Classical Heisenberg spins on the square bilayer, with J₁, J₁′ and J₃

The infinite square bilayer consists of the integer points (x, y, z) with z = 0 or 1, with metric R² = x² + y² + z². Each site has a classical unit vector S in three dimensions, and H = Σ J Sᵢ·Sⱼ, counting each pair once, with couplings labelled by symmetry class.

class | R² | example | pairs per site
1 | 1 | (0,0,0) to (1,0,0), Δz = 0 | 2
1′ | 1 | (0,0,0) to (0,0,1), Δz = ±1 | 1/2
3 | 3 | (0,0,0) to (1,1,1) | 2

Bound the ground-state energy per site, E₀, for (J₁, J₁′, J₃) = (20, 17, −3), (−5, −2, 2), (−12, −6, 1) and (6, −4, 5).

The Luttinger–Tisza method relaxes |S| = 1 on every site to ⟨|S|²⟩ = 1 on average. The energy is then a quadratic form in Fourier modes, so E₀ ≥ min λ(k), where λ is the lowest eigenvalue of Λ = ½ Σ J e^(ik·r), summed over the separations r from one sublattice to another. Here k·r = ux + vy, and the sublattices are those of (0,0,0) and (0,0,1). The nonzero upper entries are
Λ₁₁ = Λ₂₂ = J₁(cos u + cos v)
Λ₁₂ = (1/2)J₁′ + 2J₃ cos u cos v

Symmetric points of the zone, with some exact eigenvalues, are:
k₁ = (0°, 0°): (4J₁ − J₁′ − 4J₃)/2, (4J₁ + J₁′ + 4J₃)/2
k₂ = (180°, 0°): (J₁′ − 4J₃)/2, (4J₃ − J₁′)/2
k₃ = (180°, 180°): (−4J₁ − J₁′ − 4J₃)/2, (J₁′ + 4J₃ − 4J₁)/2

For (20, 17, −3), in terms of each class's mean C = ⟨Sᵢ·Sⱼ⟩, the energy per site is E = 40C₁ + (17/2)C₁′ − 6C₃ ≥ −109/2. A squared sum of the spins a, b, c, … of a cluster is never negative, and averaging it over the cluster's symmetry images constrains these means. Brackets give the classes of its pairs.
On the 5-site cluster a (0,0,0), b (1,0,0), c (0,1,0), d (0,0,1), e (1,1,1) [ab, ac in class 1; ad in 1′; bd, be, cd, ce in a further class 2, with R² = 2; bc, de in a further class 2′, with R² = 2; ae in 3], ⟨|2a + b + c + d − e|²⟩ = 8 + 8C₁ + 4C₁′ − 4C₃, so L₁ = 2 + 2C₁ + C₁′ − C₃ ≥ 0. So E + 85/2 = 6L₁ + 28(1 + C₁) + (5/2)(1 + C₁′) ≥ 0.
In floating point, λ = 75/2, −29/2, −85/2 at the symmetric points. The least found is −85/2, at k₃.
Collinear spins at azimuth k·r + φ on the site at r (one φ for each sublattice), with k = (180°, 180°), φ = (0°, 180°), all at polar angle 90° (as whenever none is given), have C = (−1, −1, −1) and E = −85/2. So E₀ = −85/2. Relative to the size of the upper bound, the gaps were 28% (bonds) and 0 (squares). The lower bound used only ⟨|S|²⟩ = 1, so it holds for every mode. The uniform mode has eigenvalue 85/2, so at magnetization M, E ≥ −85/2 + 85M², and a field h ≥ 170, which adds −hM, saturates the spins.

For (−5, −2, 2), E = −10C₁ − C₁′ + 4C₃ ≥ −15.
On the sites of L₁, ⟨|2a − b − c − d + e|²⟩ = 8 − 8C₁ − 4C₁′ + 4C₃, so L₂ = 2 − 2C₁ − C₁′ + C₃ ≥ 0. So E + 13 = L₂ + 8(1 − C₁) + 3(1 + C₃) ≥ 0.
Here λ = −13, −5, 7 at the symmetric points. The least found is −13, at k₁.
Collinear spins with k = (0°, 0°), φ = (0°, 180°) have C = (1, −1, −1) and E = −13. So E₀ = −13. The gaps were 15% (bonds) and 0 (squares).

For (−12, −6, 1), E = −24C₁ − 3C₁′ + 2C₃ ≥ −29. Better, E + 25 = 2L₂ + 20(1 − C₁) + (1 − C₁′) ≥ 0.
Here λ = −25, −5, 23 at the symmetric points. The least found is −25, at k₁.
Collinear spins with k = (0°, 0°), φ = (0°, 0°) have C = (1, 1, 1) and E = −25. So E₀ = −25. The gaps were 16% (bonds) and 0 (squares).

For (6, −4, 5), E = 12C₁ − 2C₁′ + 10C₃ ≥ −24.
On the sites of L₁, ⟨|2a + b + c − d + e|²⟩ = 8 + 8C₁ − 4C₁′ + 4C₃, so L₃ = 2 + 2C₁ − C₁′ + C₃ ≥ 0. So E + 20 = 2L₃ + 8(1 + C₁) + 8(1 + C₃) ≥ 0.
Here λ = 4, −12, −20 at the symmetric points. The least found is −20, at k₃.
Collinear spins with k = (180°, 180°), φ = (0°, 180°) have C = (−1, −1, −1) and E = −20. So E₀ = −20. The gaps were 20% (bonds) and 0 (squares).